Freezing one spin at a time: a lower bound for a seven-site cluster with 12 bonds in the Hubbard model

The seven sites have one orbital each, and the 12 bonds are 1–2–3–4, 5–6, 1–4, 1–5, 1–7, 2–4, 2–5, 2–7, 3–5 and 3–6. The Hamiltonian is H = −t Σ hᵢⱼ + U Σ nᵢ↑nᵢ↓, where hᵢⱼ = Σσ (c†ᵢσ cⱼσ + h.c.) hops along a bond. Here t = 1 and U = 1, so energies are in units of t.

We bound E₀, the lowest energy of this finite lattice model with eight electrons, from below using only 7×7 matrices.

Bounds are rounded outwards (lower ones down, upper ones up), unless marked “about”. Gaps and percentages come from the printed numbers.

The one-electron levels are −3.688, −1.279, −0.271, 0.502, 0.827, 1.718 and 2.191, so eight free electrons close a shell below a gap of 0.325. Minimizing the one-body part and the interaction separately gives about −8.47. From above, the best determinant found, which breaks spin symmetry with |n↑ − n↓| up to 0.11, gives −7.095 and a Lanczos vector of spin 0 over 1225 determinants gives E₀ ≤ −7.213, a correlation energy of 0.118.

Every multiplet has a state with four electrons of each spin. Write H = H↑ + H↓, where H↑ has the up spins' one-body terms and half of the interaction. The down electrons don't move in H↑ (a Falicov–Kimball model), so its minimum is found by freezing them on four sites, raising those by 0.5, and filling the lowest four levels. H↓ has the same minimum. There are 35 patterns, and all were bounded in interval arithmetic in <0.01 s. These are the lowest eight and the highest two. A bond is cut if just one of its ends holds a frozen electron.

frozen on | equivalent patterns | bonds cut | moving electrons there | energy ≥
{1, 2, 3, 6} | 1 | 9 | 1.74 | −3.8165
{2, 3, 5, 6} | 1 | 5 | 1.75 | −3.8103
{1, 2, 4, 6} | 1 | 8 | 1.79 | −3.7822
{1, 2, 3, 4} | 1 | 6 | 1.75 | −3.7796
{1, 2, 5, 6} | 1 | 7 | 1.83 | −3.7764
{2, 3, 4, 6} | 1 | 6 | 1.85 | −3.7757
{2, 4, 5, 6} | 1 | 8 | 1.84 | −3.7680
{1, 2, 3, 5} | 1 | 7 | 1.82 | −3.7535
{1, 3, 5, 7} | 1 | 8 | 2.11 | −3.5294
{1, 4, 5, 7} | 1 | 7 | 2.37 | −3.4806

With {1, 2, 3, 6} frozen, the filled levels are −3.381, −0.971, −0.194 and 0.729, and the next is 1.229. No pattern cuts more than its nine bonds. Before rounding, the filled levels add up to the table's first energy, so E₀ ≥ 2×(−3.8165) = −7.6330. That closes 67% of the distance from −8.47 to the upper bound and leaves 356% of the correlation energy.

Nothing yet makes the frozen and the moving electrons share one density, as the two spins do at Sᶻ = 0 in any multiplet. Adding Σ wᵢ(nᵢ↑ − nᵢ↓) to H↑ and subtracting it from H↓ leaves H unchanged, and keeps the halves mirror images. A moving electron now pays wᵢ and a frozen one −wᵢ. The table gives densities per spin and site for the pattern above, each rounded on its own, and tuned values of w, with w₁ = 0.

site | frozen | moving | trial state | w
1 | 1 | 0.50 | 0.62 | 0
2 | 1 | 0.27 | 0.42 | −0.14
3 | 1 | 0.51 | 0.55 | −0.07
4 | 0 | 0.70 | 0.63 | 0.02
5 | 0 | 0.71 | 0.57 | −0.02
6 | 1 | 0.47 | 0.50 | −0.07
7 | 0 | 0.85 | 0.71 | 0.06

lowest patterns now | bonds cut | filled levels' sum ≥ | Σw over the pattern | energy ≥
{4, 5, 6, 7} | 9 | −3.6746 | −0.01 | −3.6646
{1, 2, 3, 4} | 6 | −3.8546 | −0.19 | −3.6646
{3, 5, 6, 7} | 6 | −3.7625 | −0.1 | −3.6625
{3, 4, 5, 7} | 9 | −3.6716 | −0.01 | −3.6616
{1, 2, 4, 6} | 8 | −3.8506 | −0.19 | −3.6606
{1, 2, 4, 7} | 4 | −3.7199 | −0.06 | −3.6599

So E₀ ≥ 2×(−3.6646) = −7.3292, and the gap shrinks by 72%, to 98% of the correlation energy. For other U and electron numbers N the same steps give:

U | N | a lowest pattern at w = 0 | bonds cut | E₀ ≥ | with tuned w | E₀ ≤ (determinant)
−4 | 8 | {4, 5, 6, 7} | 9 | −21.812 | −21.279 | −20.378
0.5 | 8 | {1, 2, 3, 6} | 9 | −8.525 | −8.337 | −8.277
2 | 8 | {2, 3, 5, 6} | 5 | −5.970 | −5.595 | −4.900
4 | 8 | {2, 3, 5, 6} | 5 | −3.120 | −2.697 | −1.132
8 | 8 | {1, 2, 3, 5} | 7 | 1.655 | 2.136 | 3.915
16 | 8 | {1, 2, 3, 5} | 7 | 10.192 | 10.658 | 12.259
1 | 2 | {6} | 2 | −7.333 | −7.227 | −7.205
1 | 4 | {4, 5} | 7 | −9.564 | −9.415 | −9.335
1 | 6 | {1, 2, 5} | 7 | −9.514 | −9.299 | −9.140
1 | 10 | {1, 2, 3, 4, 5} | 4 | −4.529 | −4.299 | −4.191
1 | 12 | {1, 2, 3, 4, 5, 7} | 2 | 0.626 | 0.775 | 0.817